Two unequal rooms joined by two doors

The hard box 0 < x < 15, 0 < y < 7 has a thin hard wall at x = 8, open for 0 < y < 1 and 3 < y < 7. Bound the lowest levels of the continuum −∇².

Bounds, including those on the lowest level's shift, are rounded outwards (lower ones down, upper ones up). Gaps, percentages and the shift come from the printed numbers.

Without the wall, the first levels are 274π²/11025 = 0.2453 and 421π²/11025 = 0.3769. With the doors shut, the first is 113π²/3136 = 0.35563. At energy E, the mode sin qy with q = mπ/7 has κ = √(q² − E), and with unit value at the wall and zero at both ends, its slope drops there by D = κ(coth 8κ + coth 7κ).

Weinstein's method lowers the levels by relaxing ψ = 0 on the wall to the single condition ∫gψ dy = 0. Take g = 2 on (1, 1.25), 3 on (1.25, 2.75) and 12 on (2.75, 3), so that G = ∫g sin qy dy = [2 cos(q) + cos(5q/4) + 9 cos(11q/4) − 12 cos(3q)]/q. At E = 0.318:

m | κ | D | G | G²/D ≤
1 | 0.34144i | −1.151 | 6.5752 | −37.56
2 | 0.69834 | 1.3968 | 6.0785 | 26.46
3 | 1.2226 | 2.445 | 0.144 | 0.01
4 | 1.7043 | 3.409 | −3.647 | 3.91
5 | 2.172 | 4.344 | −1.809 | 0.76
6 | 2.633 | 5.266 | 1.411 | 0.38
7 | 3.0906 | 6.181 | 0.932 | 0.15
8 | 3.546 | 7.092 | −2.079 | 0.61
9 | 3.9996 | 7.999 | −2.654 | 0.89
10 | 4.4524 | 8.905 | 0.363 | 0.02

The later terms add at most 3.48, for a total of at most −0.89. A negative total means that the constraint removes the one level below E, so λ₁ ≥ 0.318. From above, let ψ solve −∇²ψ = Eψ in each room. Across the doors it is piecewise linear, with 0 at the ends and 0 at 0.5, 5 at 3.5 and 6 at 5. Its transform is F = [−10 sin(3q) + 28/3 sin(7q/2) + 11/3 sin(5q)]/q². At E = 0.324:

m | κ | D | F | F²D ≤
1 | 0.350114i | −1.4111 | 12.1674 | −208.9
2 | 0.6940 | 1.388 | −9.822 | 134.0
3 | 1.220 | 2.440 | 0.042 | 0.1
4 | 1.7026 | 3.405 | 2.920 | 29.1
5 | 2.1706 | 4.341 | 0.282 | 0.4
6 | 2.632 | 5.264 | −0.949 | 4.8
7 | 3.0896 | 6.179 | −0.946 | 5.6
8 | 3.545 | 7.090 | 0.534 | 2.1
9 | 3.999 | 7.998 | 1.057 | 9.0
10 | 4.4517 | 8.903 | −0.467 | 2.0

The later terms add at most 16.1, for a total of at most −5.7. This has the sign of ∫|∇ψ|² − Eψ², so λ₁ ≤ 0.324. With several functions of each kind the sums become matrices, whose negative eigenvalues count the levels. The first row below starts afresh, with a constant g on each piece of wall and a single hat function in each door, and later rows subdivide these, most finely near the wall's tips.

functions g, ψ | λ₁ | λ₂ | λ₃ | λ₄ | λ₁'s gap/shift | time
1, 2 | 0.311 to 0.332 | 0.3818 to 0.3863 | 0.656 to 0.702 | 0.8943 to 0.8999 | 59% | 90 ms
6, 5 | 0.3191 to 0.3221 | 0.3831 to 0.3838 | 0.6737 to 0.6813 | 0.8967 to 0.8991 | 8.5% | 0.1 s
10, 12 | 0.31985 to 0.32050 | 0.3832 to 0.3835 | 0.6752 to 0.6768 | 0.8968 to 0.8972 | 1.8% | 0.2 s
20, 26 | 0.320089 to 0.320160 | 0.3833 to 0.3834 | 0.6756 to 0.6759 | 0.8968 to 0.8970 | 0.20% | 0.3 s

The shift of λ₁ from the shut room is 0.03547 to 0.03555, and the table divides by the first. That is 32% of what removing the wall would give, with 71% of it open.